Dicke model of 2 qubits

N = 2 qubits with Pauli matrices X, Y, Z couple to an untruncated mode through q = a + a† and y = ΣXᵢ/√N. In units of a's quantum,
H = a†a + 0.125ΣZᵢ + 0.4qy.
Enclose the ground energy E over all spin sectors, and ⟨q²⟩.

Bounds are rounded outwards (lower ones down, upper ones up), and product states' energies are rounded up. Gaps come from the printed numbers.

With |A|² = A†A, a†a = |a − a†|²/4 + q²/4 − 1/2, so the commuting coordinates x = (q, y) have the potential xᵀKx/4, with K = [1, 0.8; 0.8, 0]. The qubits' splitting is Δ = 0.25. If their total spin were an oscillator (Holstein–Primakoff), the squared frequencies would be the eigenvalues of diag(1, 0.25)(K + diag(0, 0.25)), so z² − 1.0625z − 0.0975 = 0 and z ≈ −0.0850, 1.15. A negative root means that ⟨X⟩ = 0 is unstable at large N, so there is no estimate. A product state with ⟨X⟩ = 0.921, and each mode in its best Gaussian state, gives E ≤ −0.3688. Ritz's method on 243 permutation-symmetric states about ⟨X⟩ = 0 gives E ≤ −0.4299, a gain of C ≈ 0.0611.

From below, subtract |A|²/4 for one operator A on each mode and each qubit, as if the ground state were a Gaussian in x.
For a: A = (a − a†) + 0.974q + 0.738y. Its commutator leaves (0.974 − 1)/2 = −0.013.
For a qubit: A = −icY + 0.821(X − y/√2) + (0.225q + 0.358y)/√2. Its own X has the weight 0.821 + (0.358 − 0.821)/2 = 0.5895, so c = 0.25/0.5895 ≈ 0.42409 makes the commutator supply 0.125Z. In the sum over the group, Σ(X − y/√N)² = N − y² and its cross terms cancel, so the group costs 2(c² + 0.821²)/4 ≤ 0.427.
Let W's rows be the linear forms in x that end each A. What is left of K is
K + diag(0, 0.821²) − WᵀW = [0.000699, 0.000638; 0.000638, 0.001233].
That is positive semidefinite, with the nonzero pivots 7.0e-4, 6.5e-4, so E ≥ −0.013 − 0.427 = −0.44.

With more digits, and with parts of W left out:
restriction | lower bound | gap/C | time
no x in the mode's A (adiabatic) | −0.869 | 7.2 | 10 ms
W diagonal | −0.792 | 5.9 | 10 ms
no q in the qubits' A | −0.457 | 0.44 | 10 ms
no y in the mode's A | −0.714 | 4.6 | 10 ms
no restriction | −0.4395 | 0.16 | 8 ms

Re-optimized squares give H + 0.05q² ≥ −0.3531 and H − 0.05q² ≥ −0.555. Subtracting E ≤ −0.4299 and dividing shows 1.536 ≤ ⟨q²⟩ ≤ 2.502 in the ground state, where a's vacuum has 1.

With one thing changed, and C taken afresh in each row:
change | product state's ⟨X⟩ | its energy | oscillator estimate | E | gap/C
mode–qubit couplings × 0.25 | 0 | −0.250000 | −0.258405 | [−0.258207, −0.258193] | 0.0017
× 0.5 | 0 | −0.25000 | −0.29137 | [−0.28552, −0.28517] | 0.010
× 0.75 | 0.72 | −0.2668 | unstable | [−0.3412, −0.3384] | 0.039
× 1.5 | 0.985 | −0.741 | unstable | [−0.788, −0.763] | 1.1
× 2 | 0.995 | −1.2922 | unstable | [−1.3217, −1.2983] | 3.8
each N × 4 | 0.921 | −1.475 | unstable | [−1.530, −1.495] | 1.8
each N × 20 | 0.921 | −7.376 | unstable | [−7.425, −7.392] | 2.1